Delsarte–Yudin bounds for 104 particles on the sphere S⁷ with the long-range repulsion −√r

N = 104 classical particles lie on the unit sphere in ℝ⁸, and r is the chord between two. The energy E sums −√r over all 5356 pairs, and E₀ is its minimum.

Bounds are rounded outwards (lower ones down, upper ones up). Gaps come from the printed bounds, and shares of the gap are rounded so that they add up.

With t = x·y = 1 − r²/2, a pair has f(t) = −(2 − 2t)^(1/4). The zonal polynomials of S⁷ are P₁ = t, P₂ = (8t² − 1)/7, P₃ = (10t³ − 3t)/7, P₄ = (40t⁴ − 20t² + 1)/21, P₅ = (56t⁵ − 40t³ + 5t)/21, P₆ = (896t⁶ − 840t⁴ + 180t² − 5)/231, … By the addition theorem, each structure factor S_k = 1 + (1/52) Σ_pairs P_k(t) is a sum of squares. For h = Σ c_k P_k,
E = 5408 c₀ − 52 h(1) + Σ_pairs (f − h) + 52 Σ_(k≥1) c_k S_k,
so E₀ ≥ 5408 c₀ − 52 h(1) if h ≤ f and c₁, c₂, … ≥ 0.

Where should h touch f? The uniform moments are ⟨t^j⟩ = 0, 1/8, 0, 3/80, 0, 1/64, … If S₁ to S_m vanished, a particle's 103 partners would have Σ t^j = 104⟨t^j⟩ − 1 = −1, 12, −1, 29/10, −1, 5/8, … up to j = m. Rule m, the Gauss or Radau quadrature for these sums, puts w partners at each root t of a polynomial. As f's derivatives are nonnegative, its Hermite interpolant there is an h ≤ f. Each has c_k ≥ 0, and proves E₀ ≥ 52 Σ w f. The last column is the rule's own 1 + Σ w P_(m+1)(t), which no real configuration can make negative. All entries are calculated from the unrounded t and w.
m | polynomial | t (w) | f(t) | lower bound | S_(m+1)
1 | 103t + 1 | −0.010 (103) | −1.192 | −6384.8 | −14
2 | (t + 1)(102t − 11) | −1 (10.93), 0.108 (92.07) | −1.414, −1.156 | −6337.2 | −14
3 | 95t² + 7t − 11 | −0.379 (47.42), 0.305 (55.58) | −1.289, −1.086 | −6315.43 | −2.7
4 | (t + 1)(110t² − 8t − 11) | −1 (1.82), −0.282 (55.08), 0.355 (46.1) | −1.414, −1.265, −1.066 | −6313.222 | −1.8
5 | 150t³ + 70t² − 31t − 7 | −0.671 (9.73), −0.181 (53.7), 0.385 (39.57) | −1.352, −1.240, −1.053 | −6312.610 | 1.5
At m = 6, the rule has a root outside (−1, 1). Rule 5 has S₇ = 2.6, S₈ = 0.49, S₉ = −0.033, S₁₀ = 1.3, S₁₁ = 1.3.

For an explicit h of degree 5, round the nodes to −0.7, −0.7, −0.2, −0.2, 0.4, 0.4 (doubled where h is tangent). Calculated unrounded and shown to 7 decimals, f's divided differences are
order 0: −1.3579061, −1.3579061, −1.244666, −1.244666, −1.0466351, −1.0466351
order 1: 0.1996921, 0.2264802, 0.2593054, 0.3300514, 0.436098
order 2: 0.0535763, 0.0656504, 0.1179099, 0.1767444
order 3: 0.0241481, 0.0475087, 0.0980574
order 4: 0.0212369, 0.0459534
order 5: 0.0224695
h = −1.3579061 + 0.1996921(t + 0.7) + 0.0535763(t + 0.7)² + 0.0241481(t + 0.7)²(t + 0.2) + 0.0212369(t + 0.7)²(t + 0.2)² + 0.0224695(t + 0.7)²(t + 0.2)²(t − 0.4)
= −1.1892626 + 0.2968201t + 0.1112271t² + 0.0706883t³ + 0.0526942t⁴ + 0.0224695t⁵
= −1.1733832 + 0.3208353 P₁ + 0.1203774 P₂ + 0.0607165 P₃ + 0.0276645 P₄ + 0.0084261 P₅.
Here f − h = (t + 0.7)²(t + 0.2)²(t − 0.4)² f⁽⁶⁾(ξ)/720 ≥ 0, h(1) = −0.6353634 and E₀ ≥ −6312.62.

Rule 5 violates S₉ ≥ 0. Linear programs go further, with h ≤ f proved in interval arithmetic.
degree | k > 5 held at S_k ≈ 0 | nearest shells t (w) with w ≥ 0.01, uncertified | lower bound | next S_k ≤ −0.002 (k ≤ 20) | seconds
9 | 9 | −0.344 (2.23), −0.175 (51.91), 0.385 (39.47) | −6312.608 | – | 0.05

The best of 189 numerical descents has, numerically, 9 kinds of site, with t from −1 to 0.592. Its verified energy gives −6312.608 ≤ E₀ ≤ −6312.385. Random positions average −6282.07, so the correlation energy (the amount that the upper bound saves) is 30.32. Relative to the correlation energy, the gap is 239% at degree 1, 82% at 2, 10% at 3, 2.8% at 4, 0.74% at 5 and 0.74% at 9.

Of the remaining gap of 0.223, Σ (f − h) supplies 38.5% (all shares are uncertified, and from unrounded values). Here the trial's pairs are assigned to the relaxed optimum's nearest shell in t:
r | partners, relaxed | partners, trial | share of gap
1.109 | 39.5 | 39.17 | 25.4%
1.533 | 51.9 | 45.12 | 2.0%
1.639 | 2.23 | 10.67 | 0.1%
1.830 | 9.39 | 8.04 | 11.0%
The S_k supply 61.5%. Forbidding P_k at degree 9 adds the last column to the relative gap. A 0 means zero within the solvers' tolerance.
k | c_k | relaxed S_k | trial S_k | share of gap | loss
1 | 0.321 | 0 | 4.3×10⁻¹⁰ | under 0.1% | 2400%
2 | 0.120 | 0 | 2.4×10⁻⁵ | 0.1% | 221%
3 | 0.0611 | 0 | 0.0025 | 3.5% | 68%
4 | 0.0281 | 0 | 0.021 | 13.6% | 9.0%
5 | 0.00948 | 0 | 0.14 | 30.9% | 1.8%
6 | 0 | 1.5 | 1.8 | 0% | 0
7 | 0 | 2.6 | 1.9 | 0% | 0
8 | 0 | 0.49 | 0.77 | 0% | 0
9 | 0.00150 | 0 | 0.38 | 13.4% | 0.0085%

No slack term can exceed the gap, so a ground state has every r ≥ 0.17 (by interval bounds on the last f − h; the trial's least is 0.903) and S₁ ≤ 0.223/(52c₁) ≤ 0.014, or |Σx| ≤ 1.3.